The mixture A₂₀B₅ in a one-dimensional trap, with contact forces

20 bosons A of mass 1 and five bosons B of mass 3 move in ℝ, each with p²/2m + ½mx² (ħ = ω = 1). A pair at distance r has V = 0.05δ(r) for AA, V = 0.2δ(r) for AB and V = 0.05δ(r) for BB. E is the ground-state energy.

Bounds, including those on the pairs' levels, are rounded outwards (lower ones down, upper ones up). The gap and percentages come from the printed numbers.

The total mass is 20 + 15 = 35. Post's identity makes H − 1/2 a sum of pair terms ½wp² + ½kr² + V, with k = mm′/35 and w = (m + m′)²/(35mm′). For gδ(r) the lowest level is η√(wk), where 2Γ(¾ − η/2)/Γ(¼ − η/2) = −γ and γ = g/(w³k)^¼.
pair | number | k | w | √(wk) | γ | η | level ≥
AA | 190 | 1/35 | 4/35 | 0.05714 | 0.6187 | 0.7769 | 0.0443
AB | 100 | 3/35 | 16/105 | 0.1143 | 1.5155 | 1.0068 | 0.1150
BB | 10 | 9/35 | 4/35 | 0.1714 | 0.3572 | 0.6758 | 0.1158
So E ≥ 0.5 + 190 × 0.0443 + 100 × 0.1150 + 10 × 0.1158 = 21.5750.

The internal kinetic energy of A₂₀ and B₅ can be reshared, since any normalized mix of pᵢ − P/N, pⱼ − P′/N′ and two species' relative momentum is conjugate to r, with P and P′ their total momenta. A share s from N bosons of total mass M gives like pairs w = 4s/M, and n unlike pairs √w = Σ√(s(N − 1)²/Mn) + √((M + M′)²/35MM′n). A gives 0.48 (was 4/7) to AA and 0.52 (was 3/7) to AB; B gives 0.67 (was 4/7) to AB and 0.33 (was 3/7) to BB (20 ms to optimize).
pair | w, rounded down | √(wk) | γ | η | level ≥
AA | 0.48 × 1/5 ≥ 0.096000 | 0.05237 | 0.7052 | 0.8061 | 0.0422
AB | [√(0.52 × 361/2000) + √(0.67 × 4/375) + √(7/6000)]² ≥ 0.18067 | 0.1244 | 1.334 | 0.9711 | 0.1208
BB | 0.33 × 4/15 ≥ 0.088000 | 0.1504 | 0.4346 | 0.7079 | 0.1064
Now E ≥ 0.5 + 190 × 0.0422 + 100 × 0.1208 + 10 × 0.1064 = 21.6620.

From above take exp(−½Σar²), with a = 0.024 for AA, 0.035 for AB and 0.26 for BB. A pair has ⟨r²⟩ = (1/2)R and ⟨δ⟩ = 1/√(πR), where R is its resistance in a network of conductances a. Modes within A have stiffness 20 × 0.024 + 5 × 0.035 = 0.655 and within B have stiffness 20 × 0.035 + 5 × 0.26 = 2. Energies are rounded up.
pair | R | (1/4)a(1/m + 1/m′) | (1/4)kR | ⟨V⟩ | all such pairs
AA | 2/0.655 ≈ 3.05344 | 0.01200 | 0.02182 | 0.01615 | 9.49430
AB | (19/20)/0.655 + (4/5)/2 + 1/3.500 ≈ 2.136 | 0.01167 | 0.04578 | 0.07721 | 13.46600
BB | 2/2 ≈ 1.000 | 0.04334 | 0.06429 | 0.02821 | 1.35840
With the centre of mass, E ≤ 24.8187.

So 21.6620 ≤ E ≤ 24.8187. The gap 3.1567 is 28% of the trial state's Σ|⟨V⟩| = 11.1, and resharing closed 3% of Post's. Gaussians of the unrounded widths overshoot the reshared levels by totals of 0.6897 for AA, 2.3335 for AB and 0.0810 for BB, leaving 0.0525 for the trial state's extra kinetic energy and rounding.

Changing only AB gives:
V for AB | A's share to AB | Post | reshared | upper
−0.2δ(r) | 0.82 | −2.015 | 2.241 | 6.384
0.1δ(r) | 0.44 | 19.475 | 19.490 | 20.806
0.4δ(r) | 0.64 | 23.685 | 24.152 | 31.876